Building a superpotential for a sum of two powers, one function at a time

In the continuum in three dimensions, H = −∇² + V(r) (ħ = 1, mass ½), with V(r) = √r − 1/√r. Bound the lowest level E with ℓ = 3 and with ℓ = 6 by factorizing H. Errors are relative to the kinetic energy.

Bounds are rounded outwards (lower ones down, upper ones up). Errors come from the printed numbers, unless stated otherwise.

For ℓ = 3 and any φ(r), let A = d/dr − 4/r + φ. On reduced radial functions H = A†A + L, where L = V + φ′ + 8φ/r − φ², so E ≥ inf L (Barta), as A†A ≥ 0. If the solution of Au = 0 has a finite norm and energy, it gives the upper bound ⟨L⟩. Maximizing inf L is a convex problem. Of 29 candidate terms, each step adds the one that does best and can be rounded and proved in interval arithmetic, with near ties going to the shorter formula. A few of the others, picked by rank, are compared with it, using unrounded and uncertified optima. The tables give each step's bounds, L at a few radii, and the time to round and prove the lower bound. Errors are measured from the middle of the node count's interval.

1. Alone, r^(1/4) leaves an error of 6.8%. Using a constant instead would make it 1.9 times as large, and using 1/(20 + r) instead would make it 2.6 times as large. With φ = 0.55r^(1/4), L = 4.5375/r^(3/4) − 1/√r + 0.6975√r ≥ 2.469, tightest at r ≈ 5.1. Here u = r⁴ exp(−0.44r^(5/4)).
2. Adding r e^(−0.05r) removes 97% of the error. That gain would be 99% as large with r/√(100 + r²), 4.7% with 1/(10 + r) and under 1% with 1/r. With φ = 0.23r^(1/4) + 0.11788r e^(−0.05r), L = 1.8975/r^(3/4) − 1/√r + 0.9471√r + 1.06092e^(−0.05r) − 0.005894r e^(−0.05r) − 0.0542248r^(5/4) e^(−0.05r) − 0.0138956944r²e^(−0.1r) ≥ 2.514, tightest at r ≈ 3.8 and 7.0. Here u = r⁴ exp(−0.184r^(5/4) + 47.152e^(−0.05r) + 2.3576r e^(−0.05r)).
3. Adding r/(1 + r²) removes 36% of the error. That gain would be 90% as large with r e^(−r), 14% with 1/(1 + r) and under 1% with 1/r. With φ = 0.27r^(1/4) + 0.107r e^(−0.05r) − 0.095r/(1 + r²), L = 2.2275/r^(3/4) − 1/√r + 0.9271√r + 0.963e^(−0.05r) − 0.00535r e^(−0.05r) − 0.05778r^(5/4) e^(−0.05r) − 0.011449r²e^(−0.1r) − 0.855/(1 + r²) + 0.0513r^(5/4)/(1 + r²) + 0.02033r²e^(−0.05r)/(1 + r²) + 0.180975r²/(1 + r²)² ≥ 2.51443, tightest at r ≈ 3.4 and 6.4.
4. Adding r e^(−0.01r²) removes 83% of the error. That gain would be 96% as large with r/√(400 + r²). With φ = 0.325r^(1/4) + 0.1004r e^(−0.05r) − 0.1973r/(1 + r²) − 0.009426r e^(−0.01r²), φ′ = 0.08125/r^(3/4) + 0.00502(20 − r)e^(−0.05r) + 0.1973(1 + r)(r − 1)/(1 + r²)² + 0.00018852(r² − 50)e^(−0.01r²) and L ≥ 2.51507, tightest at r ≈ 4.2 and 7.1.
5. Adding r e^(−0.0025r²) removes 84% of the error. That gain would be 87% as large with r/(100 + r²). With φ = 0.276r^(1/4) + 0.158r e^(−0.05r) − 0.1383r/(1 + r²) − 0.01136r e^(−0.01r²) − 0.032947r e^(−0.0025r²), φ′ = 0.069/r^(3/4) + 0.0079(20 − r)e^(−0.05r) + 0.1383(1 + r)(r − 1)/(1 + r²)² + 0.0002272(r² − 50)e^(−0.01r²) + 0.000164735(r² − 200)e^(−0.0025r²) and L ≥ 2.515176, tightest at r ≈ 5.2 and 7.6.

A validated node count gives 2.515196801 < E < 2.515196803, with a kinetic energy near 0.682.
step | lower | error | upper | error | L(2) | L(3.8) | L(5.2) | L(6.8) | L(10) | time
1 | 2.469 | 6.8% | 2.5201 | 0.72% | 2.977 | 2.514 | 2.470 | 2.513 | 2.696 | 10 ms
2 | 2.514 | 0.18% | 2.5152051 | 0.0012% | 2.5476 | 2.5141 | 2.5149 | 2.5141 | 2.5279 | 30 ms
3 | 2.51443 | 0.11% | 2.5152043 | 0.0011% | 2.5254 | 2.51461 | 2.51485 | 2.51455 | 2.5334 | 40 ms
4 | 2.51507 | 0.019% | 2.51519722 | 0.000061% | 2.51514 | 2.51511 | 2.51514 | 2.51509 | 2.51950 | 80 ms
5 | 2.515176 | 0.0031% | 2.515196834 | 4.7×10⁻⁶% | 2.515880 | 2.515186 | 2.515177 | 2.515181 | 2.515688 | 0.2 s

Refitting without one term multiplies the final unrounded error by ∞ (r^(1/4)), 18 (r e^(−0.05r)), 18 (r/(1 + r²)), 27 (r e^(−0.01r²)) and 6.0 (r e^(−0.0025r²)). At step 5 the dual optimum (uncertified), the lowest-energy distribution that these terms can't rule out, puts probabilities 0.14, 0.66 and 0.20 at r ≈ 2.93, 5.06 and 7.78. Its ⟨r⟩ ≈ 5.31 and ⟨V⟩ ≈ 1.84 compare with the true 5.30 and 1.83.

For ℓ = 6, L = V + φ′ + 14φ/r − φ².

1. Alone, r^(1/4) leaves an error of 4.1%. Using a constant instead would make it 1.8 times as large, and using 1/r^(1/4) instead would make it 2.7 times as large. With φ = 0.53r^(1/4), L = 7.5525/r^(3/4) − 1/√r + 0.7191√r ≥ 3.268, tightest at r ≈ 8.0. Here u = r⁷ exp(−0.424r^(5/4)).
2. Adding r/√(400 + r²) removes 95% of the error. That gain would be 98% as large with r/(400 + r²). With φ = 0.278r^(1/4) + 1.123r/√(400 + r²), L = 3.9615/r^(3/4) − 1/√r + 0.922716√r + 16.845/√(400 + r²) − 0.624388r^(5/4)/√(400 + r²) − 1.261129r²/(400 + r²) − 1.123r²/(400 + r²)^(3/2) ≥ 3.2996, tightest at r ≈ 7.4 and 13. Here u = r⁷ exp(−0.2224r^(5/4) − 1.123√(400 + r²)).
3. Adding r e^(−0.2r) removes 94% of the error. That gain would be 94% as large with r/(4 + r²). With φ = 0.106r^(1/4) + 1.591r/√(400 + r²) + 0.070136r e^(−0.2r), φ′ = 0.0265/r^(3/4) + 636.4/(400 + r²)^(3/2) + 0.0140272(5 − r)e^(−0.2r) and L ≥ 3.30117, tightest at r ≈ 6.4 and 9.2.

A validated node count gives 3.301279127 < E < 3.301279128, with a kinetic energy near 0.802.
step | lower | error | upper | error | L(4) | L(6.5) | L(8.1) | L(10) | time
1 | 3.268 | 4.1% | 3.3051 | 0.48% | 3.608 | 3.296 | 3.268 | 3.301 | 7 ms
2 | 3.2996 | 0.21% | 3.301305 | 0.0032% | 3.3481 | 3.3007 | 3.3000 | 3.3006 | 30 ms
3 | 3.30117 | 0.014% | 3.30127948 | 0.000044% | 3.30290 | 3.30117 | 3.30119 | 3.30121 | 60 ms

At step 3 the dual optimum (uncertified), the lowest-energy distribution that these terms can't rule out, puts probabilities 0.37 and 0.63 at r ≈ 6.1 and 9.5. Its ⟨r⟩ ≈ 8.24 and ⟨V⟩ ≈ 2.50 compare with the true 8.23 and 2.50.

These factorizations alone put the excitation energy between 0.78597 and 0.78611.